Two protons and five neutrons in the 0f7/2 shell with an attraction in J = 1 pairs alone: bounds on the lowest I = 17/2, T = 3/2 level

Two protons and five neutrons occupy one j = 7/2 orbit, a finite basis of 16 states. In MeV,
H = −n₁,
where n_J counts the pairs of angular momentum J = 0, …, 7 (isospin 1 for even J, 0 for odd). The lowest level thus has as many J = 1 pairs as its quantum numbers permit. Bound E, the lowest of the eight levels with total spin I = 17/2 and isospin T = 3/2.

Bounds are rounded outwards (lower ones down, upper ones up). Gaps and percentages come from the printed numbers.

⟨H⟩ depends only on the mean n_J ≥ 0, so minimizing it under any conditions that every state obeys bounds E from below. There are 7·6/2 = 21 pairs, so E ≥ 21·(−1) = −21. Written as a sum over pairs, T² fixes Y = n₀ + n₂ + n₄ + n₆ at T(T + 1)/2 + 3·7·5/8 = 15. Likewise I² fixes X = 2 n₁ + 6 n₂ + 12 n₃ + 20 n₄ + 30 n₅ + 42 n₆ + 56 n₇ at I(I + 1) + 7·5·j(j + 1) = 323/4 + 2205/4 = 632. These sum rules give −6.00, at n₁ = 6, n₄ = 5/11 and n₆ = 160/11.

The square of the rank-k multipole operator (k = 2, …, 7) can't be negative. Recoupled into pairs, it is G_k = 7 + 2 Σ R_k(J) n_J ≥ 0, with R_k(J) = −8(−1)^J{7/2 7/2 J; 7/2 7/2 k} (a 6j symbol). The isovector one (k ≥ 1) is G′_k = 21 + 2 (Σ_(J even) − 3 Σ_(J odd)) R_k(J) n_J ≥ 0. The SO(5) quasi-spin Casimir gives n₀ = [(7 − v)(15 − v)/4 + t(t + 1) − 15/4]/8 at seniority v and reduced isospin t. State counting allows (v, t) = (3, 1/2), (5, 3/2) and (5, 1/2), with n₀ = 9/8, 5/8 and 1/4, so 1/4 ≤ n₀ ≤ 9/8.

Of these 15 inequalities the minimum violates five. Each step imposes the violated one that raises the bound most. Only the closest runners-up are named, and bounds come from the unrounded minima.
1. G₃ = 7 − (462 n₀ + 286 n₁ + 22 n₂ − 186 n₃ − 202 n₄ + 6 n₅ + 238 n₆ − 98 n₇)/231 is −15.0 there. Imposing G₃ ≥ 0 gives E ≥ −3.64, at n₁ ≈ 3.63, n₄ ≈ 6.27, n₆ ≈ 8.73 and n₇ ≈ 2.37. In its place, G′₂ (which was −18) would give −4.21, G′₇ (which was −7.1) would give −4.38 and G′₄ (which was −1.7) would give −5.73.
2. G′₂ = 21 + (210 n₀ − 510 n₁ + 98 n₂ − 30 n₃ − 70 n₄ + 330 n₅ − 70 n₆ − 294 n₇)/105 is −13.3 there. Imposing G′₂ ≥ 0 gives E ≥ −2.81, at n₁ ≈ 2.80, n₄ ≈ 6.01, n₅ ≈ 1.95, n₆ ≈ 8.99 and n₇ ≈ 1.25. In its place, G₅ (which was −1.0) would give −3.45, n₀ ≥ 1/4 would give −3.45 and G₆ (which was −0.037) would give −3.63.
3. Imposing n₀ ≥ 1/4 gives E ≥ −2.69, at n₀ = 1/4, n₁ ≈ 2.685, n₄ ≈ 5.996, n₅ ≈ 1.793, n₆ ≈ 8.754 and n₇ ≈ 1.522.
Now all 15 hold. The linear program's multipliers give a certificate, in which no term after the first is negative in this sector. Using Σ n_J = 21,
H = −451/168 + (1/5) n₂ + (11/35) n₃ + (11/80) G₃ + (1/16) G′₂ + (7/15) (n₀ − 1/4) + (7/30) (Y − 15) + (1/84) (X − 632) ≥ −451/168.
Leaving out one group at a time, the linear program falls to −4.04 without the odd-rank G_k, to −3.19 without the G′_k and to −2.81 without seniority, and can spare the even-rank G_k.

Trial states in this sector bound E from above. One of greatest G₂, with n_J ≈ 0.81, 0.67, 3.06, 0.82, 3.89, 1.21, 7.24, 3.29, gives E ≤ −0.67. The best I = 17/2, T = 3/2 vector in 25 determinants (20 ms), with n_J ≈ 0.59, 1.01, 2.31, 0.72, 4.53, 1.55, 7.57, 2.72, gives E ≤ −1.00. The best vector's excess of 1.69 MeV over −2.69 comes from the certificate's terms (multiplier times value in the unrounded state), led by (1/16)·8.41 for G′₂ (31%), (1/5)·2.31 for n₂ (27%), (11/80)·2.21 for G₃ (18%), (11/35)·0.719 for n₃ (13%) and (7/15)·0.337 for (n₀ − 1/4) (9%). The other 2% is rounding.

For O of the form a†a†a† (T1) or a†a†a (T2), the three-body terms of O†O + OO† ≥ 0 cancel, which leaves 37 matrix conditions on the n_J, of size ≤ 8. Step 3 violates 19, above all T2 at rank 3/2 and isospin 1/2. That one implies −77 n₀ − 81 n₁ + 116 n₂ + 60 n₃ − 14 n₄ + 114 n₅ − 22 n₆ − 11 n₇ ≥ 0, where step 3 has −326, and this cut alone gives −2.06. With all 37, a minimum (uncertified) has n_J ≈ 0.25, 1.52, 1.70, 0.61, 4.98, 1.69, 8.07, 2.18.
conditions | E ≥ | gap | time
sum rules | −6.00 | 1000% | <1 ms
linear program | −2.69 | 338% | 2 ms
+ T1 | −2.28 | 256% | 30 ms
+ T2 | −1.52 | 104% | 70 ms
Gaps to the upper bound are shares of the 0.50 MeV of binding below −0.50, the mean energy of all T = 3/2 states. So −1.52 ≤ E ≤ −1.00 MeV, with the lower bound from the T2 row, whose own certificate isn't printed.

Nearby spins have these numbers of levels, two lower bounds and upper bound.
I | levels | linear program | + T1, T2 | E ≤
9/2 | 14 | −3.32 | −2.14 | −1.53
11/2 | 14 | −3.20 | −2.02 | −1.63
13/2 | 12 | −3.06 | −1.88 | −1.38
15/2 | 11 | −2.89 | −1.71 | −1.24
17/2 | 8 | −2.69 | −1.52 | −1.00
19/2 | 6 | −2.46 | −1.31 | −1.01
21/2 | 4 | −2.21 | −1.08 | −0.81
23/2 | 3 | −1.94 | −0.82 | −0.36
A further trial vector, of unrestricted spin, puts the lowest T = 3/2 level at or below −1.79. Run on all 14 possible spins, listed or not, the linear program leaves I ≤ 23/2 for it, the least bound among the rest being −1.64 at I = 25/2. Adding T1 and T2 leaves I ≤ 13/2, the least bound among the rest being −1.71 at I = 15/2.